One biased qubit and two modes with longitudinal and quadrature coupling

With Pauli matrices X, Y, Z and untruncated oscillators a and b, in units of a's quantum,
H = 0.5(X + Z) + a†a + 0.5b†b + 0.4Z(a + a†) + [0.5iYb† + h.c.].
Bound the ground energy E from below, by sums of squares and by constraints on the ground state's moments.

Bounds are rounded outwards (lower ones down, upper ones up). Gaps and percentages come from the printed numbers, unless stated otherwise.

H is real. A Ritz state with up to 10 quanta gives E ≤ −0.96708213, which is S ≈ 0.260 below the uncoupled level at −0.707. Dropping the squares A†A with A = 0.4Z + a and 0.5A†A with A = iY + b leaves −0.66 + 0.5(X + Z), so E ≥ −1.3672, a gap of 1.5 S.

Any other squares A†A may be dropped too, if what remains acts on the qubit alone. Letting A combine a, a†, b, b† and qubit operators of the same symmetry gives −1.0298, closing 84% of that gap. Further terms in A, the best pair first, with the runners-up in brackets:
Xb and Xb†: −0.9864, 95% closed (in their place, the pair with Xa would reach about −0.9966 and that with Zb −1.0097).
iYb and iYb†: −0.9789, 97% closed (in their place, the pair with Zb would reach about −0.9791 and that with Za −0.9834).
Za and Za†: −0.9729, 99% closed (in their place, the pair with Xa would reach about −0.9753 and that with Zb −0.9768).
Xa and Xa†: −0.9716, 99% closed (in their place, the pair with iYa would reach about −0.9720 and that with Zb −0.9724).

Pruned and rounded, such a certificate is H = R + Σ Qᵢⱼvᵢ†vⱼ, with Q positive semidefinite and given by its lower triangle:
v = (1, iY, Z, a, a†, Xb, Xb†),
Q = [0.154; 0.13, 0.12; 0.25, 0.25, 0.614; −0.054, 0.048, 0.29, 0.976; 0.054, 0.048, 0.11, 0, 0.024; −0.099, −0.093, −0.326, −0.029, −0.072, 0.409; 0.099, 0.093, 0.174, 0.072, 0.029, 0, 0.091].
Expanding reproduces H's terms with oscillators, here up to adjoints:
Za: 0.29 + 0.11 = 0.4
iYb: −0.326 − 0.174 = −0.5
a†a: 0.976 + 0.024 = 1
b†b: 0.409 + 0.091 = 0.5
a: −0.054 + 0.054 = 0
iYa: −0.048 + 0.048 = 0
Xb: −0.099 + 0.099 = 0
Zb: 0.093 − 0.093 = 0
Xab: 0.072 − 0.072 = 0
Xb†a: −0.029 + 0.029 = 0
What remains is R = −1.003, so E ≥ −1.003. This short version closes 91% of the first gap.

Allowing every A that is linear in the oscillators is the same as minimizing ⟨H⟩ over moments of degree 2 with all ⟨A†A⟩ ≥ 0, and gives −0.9714. An eigenstate also has ⟨[H, O]⟩ = 0, which that optimum violates. Of the most violated cases, these four gain most, with shares from unrounded bounds:
[H, iYb] = 0.5 + Xb − Zb − 0.5iYb + 0.8(Xab + Xa†b) has the mean −0.021. Imposed alone, it closes 7.6% of what is left.
[H, Zb] = −0.5X − iYb − 0.5Zb + Xb² − Xb†b has the mean 0.015. Imposed alone, it closes 1.1% of what is left.
[H, Xb] = 0.5Z − 0.5Xb + iYb + 0.8i(Yab + Ya†b) − Zb² + Zb†b has the mean −0.015. Imposed alone, it closes under 1% of what is left.
[H, Za] = −0.4 − iYa − Za + Xab − Xb†a has the mean 0.0048. Imposed alone, it closes under 1% of what is left.
A ground state has ⟨O†[H, O]⟩ ≥ 0 as well, since O cannot lower its energy. The cases that limit the fourth moments are
O = a²: ⟨0.8Za†²a + 2a†²a²⟩ ≤ 0.
O = ab: ⟨0.5iYa†b†a + 0.4Za†b†b + 1.5a†b†ab⟩ ≤ 0.
O = b²: ⟨iYb†²b + b†²b²⟩ ≤ 0.

In the table O runs over the products whose commutator fits the degree, and ⟨Oᵢ†[H, Oⱼ]⟩ is a positive matrix.
constraints | moments | lower bound | gap/S | time
degree 2: squares | 32 | −0.9714 | 0.017 | 10 ms
and [H, O] | 32 | −0.9688 | 0.0066 | 10 ms
and O†[H, O] | 32 | −0.9688 | 0.0066 | 20 ms
degree 4: squares alone | 145 | −0.9714 | 0.017 | 80 ms
and O†[H, O] for O = a², ab, b² | 145 | −0.96720 | 4.5e-4 | 70 ms
and [H, O] | 145 | −0.967104 | 8.4e-5 | 80 ms
and O†[H, O] | 145 | −0.96708242 | 1.1e-6 | 0.1 s
Squares of degree 4 alone gain nothing, as their quartic terms cannot cancel. The solver's residuals are bounded with the ground state's ‖aᵏψ‖ ≤ 0.4ᵏ and ‖bᵏψ‖ ≤ 1, which follow from taking those powers for O. Maximizing ⟨H⟩ under the last row's constraints gives E ≤ −0.967068 with no trial state.

With ⟨H⟩ held below the Ritz bound, the sixth row encloses these moments of the equal mixture of ground states:
moment | first row's optimum (uncertified) | proved
⟨X⟩ | −0.502 | [−0.5104, −0.5101]
⟨Z⟩ | −0.635 | [−0.6469, −0.6465]
⟨Za⟩ | −0.245 | [−0.2489, −0.2486]
⟨iYb⟩ | 0.398 | [0.3642, 0.3648]
⟨a²⟩ | 0.098 | [0.0994, 0.0996]
⟨a†a⟩ | 0.078 | [0.0795, 0.0797]
⟨b†b⟩ | 0.226 | [0.1904, 0.1909]